Is the CCSD density matrix that of any state? The pentadienyl cation (C₅H₇⁺) with its C1–C2–C3–C4 dihedral at 150°, (4e, 5o)

The model geometry is planar C2v, with these bond lengths in Å: C1–C2, C4–C5 1.36; C2–C3, C3–C4 1.40; C1–H1, C5–H7 1.08; C1–H2, C5–H6 1.08; C2–H3, C4–H5 1.08; C3–H4 1.09. Angles: C4–C3–C2 124°, C1–C2–C3 122°, H3–C2–C3 118°, H1–C1–C2 121°, H2–C1–C2 122°. Dihedrals: C4–C3–C2–C1 180°, H1–C1–C2–C3 180°. From there the two halves turn rigidly about C2–C3, until the dihedral C1–C2–C3–C4 is 150°. H is the Coulomb Hamiltonian of 4 electrons in the 5 natural orbitals of a singlet CASSCF/6-31G solution, with 16 inner orbitals kept full. This finite model is defined by its integrals in double precision, and its lower bounds say nothing about the continuum.

Orbitals (main atomic weights):
1: π(C–C); C3 2p 28%, C4 2p 27%, C2 2p 22%
2: π(C1–C2, C4–C5); C2 2p 28%, C1 2p 27%, C4 2p 23%
3: mixed; C1 2p 45%, C5 2p 30%
4: π*(C1–C2, C4–C5); C5 2p 35%, C2 2p 24%, C4 2p 23%
5: π*(C2–C3, C3–C4); C3 2p 55%, C4 2p 25%

The determinant Φ with occupations |22000⟩ lies at −193.0342 hartree. E is H's lowest singlet eigenvalue, in millihartree (mEh) from there, and −E will be called the correlation energy. Which positivity conditions do the CCSD moments break, and does that take the CCSD energy below E?

Energy bounds are rounded outwards (lower ones down, upper ones up), and the Hartree–Fock, MP2, CCSD and CCSD(T) energies towards E. The bounds' gaps, and the percentages that follow, come from the printed numbers.

⟨H⟩ is linear in the one- and two-electron density matrices (the moments), so its minimum under conditions that every state obeys is a lower bound, here certified in interval arithmetic. The minimizing moments are called the optimum. With annihilators a, occupations n = a†a and their total N, ⟨B†B⟩ ≥ 0 for any linear combination B of monomials aa (D), a†a† (Q) or a†a (G). For aaa (T1) or a†aa (T2), the three-electron terms cancel in ⟨B†B + BB†⟩ ≥ 0. The moments are spin-invariant, and obey the sum rules ⟨X(N − 4)⟩ = ⟨XS_z⟩ = 0 for X = 1 or a†a.

Full CI (50 singlet functions) gives a state Ψ with the leading weights |22000⟩ 0.915, |20200⟩ 0.025, |11110⟩ 0.025, |20020⟩ 0.0097, |02200⟩ 0.0062, |02002⟩ 0.0047. Ψ proves E ≤ −57.505 and is numerically exact, so a lower bound's gap to that is its own slack. MP2, CCSD (iterated from the CISD amplitudes) and CCSD(T) are floating-point values for the same H, on the restricted Hartree–Fock solution that Φ relaxes to. Its HOMO–LUMO gap is 0.37 hartree. In mEh from Φ, it lies at −0.938, MP2 at −34.899, CCSD at −57.111 and CCSD(T) at −57.384.

The CCSD moments are symmetrized matrix elements between its left (Λ) and right states. They obey the sum rules and give its energy, but since the two states differ, squares need not be positive. Like the optima, they are uncertified. In this selection, n with no arrow counts both spins, and S is an orbital's spin.
rounded mean of | Ψ | CCSD | DQG+T1+T2 | DQG
n₁ | 1.933 | 1.935 | 1.933 | 1.923
n₂ | 1.894 | 1.895 | 1.894 | 1.873
n₃ | 0.095 | 0.093 | 0.095 | 0.106
n₄ | 0.061 | 0.060 | 0.061 | 0.068
n₅ | 0.018 | 0.017 | 0.018 | 0.029
a†₃↑a†₃↓a₂↓a₂↑ | −0.156 | −0.157 | −0.156 | −0.167
a†₄↑a†₄↓a₂↓a₂↑ | −0.097 | −0.096 | −0.097 | −0.102
a†₃↑a†₃↓a₁↓a₁↑ | −0.079 | −0.077 | −0.079 | −0.075
S₁·S₂ | −0.021 | −0.021 | −0.021 | −0.014
S₃·S₄ | −0.018 | −0.018 | −0.018 | −0.018

An eigenvalue is the least value of a condition's mean square over B with coefficients of norm 1. For the CCSD moments:
condition | eigenvalue | its operator B
D | −0.00017 | 0.79 a₄↓a₄↑ + 0.40 a₅↓a₅↑ + 0.30 a₅↓a₃↑ − 0.30 a₅↑a₃↓ − 0.11 a₃↓a₃↑ + …
Q | −0.00002 | 0.71 a†₁↑a†₂↓ + 0.71 a†₁↓a†₂↑ + …
G | −0.00019 | 0.59 a†₁↑a₃↑ − 0.59 a†₁↓a₃↓ − 0.36 a†₂↑a₄↑ + 0.36 a†₂↓a₄↓ − 0.10 a†₁↑a₄↑ + …
T1 | −0.00014 | 0.90 a₅↑a₁↓a₁↑ + 0.22 a₄↑a₂↑a₁↓ − 0.16 a₅↑a₂↑a₁↓ − 0.16 a₅↑a₂↓a₂↑ − 0.12 a₄↑a₁↓a₁↑ + …
T2 | −0.00060 | 0.43 n₄↓a₂↑ + 0.42 n₄↑a₂↑ + 0.36 n₃↑a₂↑ + 0.36 n₃↓a₂↑ − 0.27 a†₂↓a₁↓a₁↑ + …

CCSD violates D, for example on orbitals 1 [π(C–C)], 2 [π(C1–C2, C4–C5)], 3 [mixed] and 4 [π*(C1–C2, C4–C5)]. Take B₁ = a₂↑a₁↑ and B₂ = a₄↑a₃↑.
rounded mean of | Ψ | CCSD
B₁†B₁ = n₁↑n₂↑ | 0.915718 | 0.915654
B₂†B₂ = n₃↑n₄↑ | 0.001710 | 0.000570
B₁†B₂ = a†₁↑a†₂↑a₄↑a₃↑ | 0.023151 | 0.023380
In the last column the cross term's size exceeds the Cauchy–Schwarz limit √(0.915654×0.000570) = 0.022846. For B = B₁ − 35B₂, ⟨B†B⟩ = 0.915654 + 1225×0.000570 − 70×0.023380 = −0.022696, against 1.389898 in Ψ.

CCSD violates Q, for example on orbitals 1 [π(C–C)], 2 [π(C1–C2, C4–C5)], 3 [mixed], 4 [π*(C1–C2, C4–C5)] and 5 [π*(C2–C3, C3–C4)]. Take B₁ = a†₄↑a†₅↑, B₂ = a†₃↑a†₄↑ and B₃ = a†₁↑a†₂↑.
rounded mean of | Ψ | CCSD
B₁†B₁ = (1−n₄↑)(1−n₅↑) = 1 − n₄↑ − n₅↑ + n₄↑n₅↑ | 0.960982 | 0.961596
B₂†B₂ = (1−n₃↑)(1−n₄↑) = 1 − n₃↑ − n₄↑ + n₃↑n₄↑ | 0.923938 | 0.923916
B₃†B₃ = (1−n₁↑)(1−n₂↑) = 1 − n₁↑ − n₂↑ + n₁↑n₂↑ | 0.002351 | 0.000783
B₁†B₂ = (1 − n₄↑)a†₃↑a₅↑ | 0.000385 | 0.000766
B₁†B₃ = a₅↑a₄↑a†₁↑a†₂↑ = a†₁↑a†₂↑a₅↑a₄↑ | 0.014233 | 0.014001
B₂†B₃ = a₄↑a₃↑a†₁↑a†₂↑ = a†₁↑a†₂↑a₄↑a₃↑ | 0.023151 | 0.023380
For B = B₁ + 2B₂ − 74B₃, the last column gives ⟨B†B⟩ = 0.961596 + 4×0.923916 + 5476×0.000783 + 4×0.000766 − 148×0.014001 − 296×0.023380 = −0.044596, against 8.573170 in Ψ.

The lower bounds L are:
conditions | L | gap over −E | seconds
DQ | −96.147 | 67% | 0.03
DQG | −62.318 | 8.4% | 0.06
DQG+T1 | −58.201 | 1.2% | 0.09
DQG+T1+T2 | −57.517 | 0.021% | 0.4
Each comes with an identity ⟨H⟩ − L = a sum of squares, which holds for any moments that obey the sum rules. Split by condition, the certificates found give, in mEh:
certificate | moments | D | Q | G | T1 | T2 | rounding | ⟨H⟩ − L
DQ | Ψ | 30.953 | 7.688 | – | – | – | 0.001 | 38.642
DQ | CCSD | 31.124 | 7.912 | – | – | – | 0.000 | 39.036
DQG | Ψ | 1.110 | 0.890 | 2.812 | – | – | 0.001 | 4.813
DQG | CCSD | 1.268 | 0.987 | 2.952 | – | – | 0.000 | 5.207
DQG+T1 | Ψ | 0.103 | 0.000 | 0.271 | 0.322 | – | 0.000 | 0.696
DQG+T1 | CCSD | 0.318 | 0.000 | 0.323 | 0.448 | – | 0.001 | 1.090
DQG+T1+T2 | Ψ | 0.002 | 0.000 | 0.000 | 0.002 | 0.006 | 0.002 | 0.012
DQG+T1+T2 | CCSD | 0.127 | 0.000 | 0.000 | 0.058 | 0.220 | 0.001 | 0.406

CCSD is at least 0.394 mEh above E (about 0.69% of −E), although no state has its moments. CCSD(T) is at least 0.121 mEh above E (about 0.21% of −E). MP2 is at least 22.606 mEh above E (about 39% of −E).